Ground state of 22 particles with the inverse-cube repulsion 1/r³ on a cone

22 identical classical particles lie on the cone z = ρ, ρ ≤ 1 (ρ is the distance from the z axis). Each of the 231 pairs adds v = 1/r³, with r the straight-line distance. Enclose the lowest energy E₀ over all configurations.

Bounds, including the cost of any other n, are rounded outwards (lower ones down, upper ones up). Gaps come from the printed bounds.

The tangent in r² at r = 1.45 gives v ≥ 0.82004 − 0.23402r² (rounded outwards). All points lie in a ball of squared radius 1, so Σ_pairs r² ≤ 484, and E₀ ≥ 76. A regular 22-gon at ρ = 1 has the distances 0.285, 0.563, 0.831, 1.081, 1.31, 1.511, 1.683, 1.819, 1.919, 1.98, 2. Unrounded, they give v = 43.37, 5.590, 1.744, 0.7910, 0.4451, 0.2896, 0.2100, 0.1661, 0.1415, 0.1289, 0.1250, so E₀ ≤ 1165.

The best of 600 numerical descents (point group Cs), with its particles grouped by place on the meridian, and with distances and energies from the unrounded positions:
particles | ρ | z | azimuths φ (°) | nearest r | Σv within
1 | 0 | 0 | – | 0.475 | 0
2 | 0.34 to 0.35 | 0.34 to 0.35 | 138 318 | 0.48 to 0.49 | 3.14
2 | 0.565 | 0.565 | 46 230 | 0.565 | 0.69
4 | 0.643 | 0.643 | 101 175 285 351 | 0.513 | 7.64
13 | 1 | 1 | 0 28 55 82 111 138 165 193 221 248 276 304 332 | 0.474 | 147.05
Pairs between rows add 17.81 (1 with 2), 3.92 (1 with 3), 5.31 (1 with 4), 4.60 (1 with 5), 11.81 (2 with 3), 33.79 (2 with 4), 16.49 (2 with 5), 25.21 (3 with 4), 30.78 (3 with 5), 84.40 (4 with 5). The total, verified and rounded up, gives E₀ ≤ 392.64.

Let K(x, x′) = Σ_m K_m(s, s′) cos m(φ − φ′), s being the place on the meridian. If each K_m is a positive semidefinite form in a few functions of s, then Σ_ij K, with i = j included, is a sum of squares. Subtracting it and sharing the one-body terms among the pairs gives E₀ ≥ 231 min [v − 2K(x, x′) + W(x) + W(x′)] with W = −K(x, x)/21. With functions adapted to the trial configuration above, a semidefinite program picks K at sampled positions, and the minimum is then bounded rigorously on small cells that cover all positions. Its dual, the relaxed optimum, is a pair distribution that no configuration need have. The table gives its (uncertified) particle count and mean z in zones cut midway between the rows above, omitting zones with under 0.01 and merging neighbours whose means nearly coincide. Gaps are relative to 22a|v′(a)| = 616, with a = 0.475 the median nearest distance.
functions for m = 0, 1, … | relaxed optimum | lower bound | gap | seconds
4 2 2 1 | 1 at ≈0, 0.81 at 0.34, 1.18 at 0.55, 0.05 at 0.68, 18.96 at 1 | 200 | 31% | 6.8
5 3 3 2 1 1 | 1.05 at ≈0, 0.06 at 0.37, 4.52 at 0.51, 0.09 at 0.68, 16.28 at 1 | 292 | 16% | 7.3
7 5 4 3 3 2 2 1 1 1 | 0.97 at ≈0, 1.97 at 0.36, 5.73 at 0.61, 13.33 at 1 | 379.6 | 2.1% | 10
9 7 6 6 5 5 4 3 3 2 2 1 1 1 | 1 at ≈0, 2.04 at 0.34, 2.23 at 0.57, 4.15 at 0.66, 12.58 at 1 | 390.31 | 0.38% | 15
12 10 9 8 8 7 7 6 5 5 4 4 3 3 2 2 1 1 1 1 | 1 at ≈0, 2.01 at 0.34, 2.06 at 0.57, 4.27 at 0.65, 12.66 at 1 | 391.07 | 0.25% | 40

A harmonic costs nothing on a thin ring where its own sum vanishes. On the trial's largest row, the unrounded angles give Σ_ij cos m(φ − φ′) = 0.001, 0.002, 0.001, 0.01, 0.0001, 0.01, 0.02, 0.0003, 0.05, 0.02, 0.06, 0.14, 168.06, 0.21 for m = 1 to 14. Of the best kernel's gap of 1.57 (with shares from unrounded values), 31% is the trial's Σ_ij K, led by m = 0 (11%), m = 4 (5%) and m = 6 (4%). Passing from sampled positions to whole cells loses 36%, and the rest is pairs above the minimum.

The number n of particles with z < 0.8125 is 9 in the trial and 9.34 in the best kernel's relaxed optimum. Once n is fixed, pairs with two, one or no particles there can have separate minima. For n = 9 a new kernel gives 36 × 1.33442 + 117 × 1.7182 + 78 × 1.83009 ≥ 391.81. One more kernel is made for n = 0 to 8 together and one for n = 10 to 22 together (97 s in all), and each n takes the best bound from any kernel, the earlier ones included:
n | E, at least
0 to 6 | 424.04
7 | 412.44
8 | 400.24
9 | 391.81
10 | 392.85
11 | 397.75
12 to 22 | 402.27
Every ground state thus has n = 9, and any other n costs at least 0.21 more. In all, 391.81 ≤ E₀ ≤ 392.64, a gap of 0.13% against the tangent's 51%.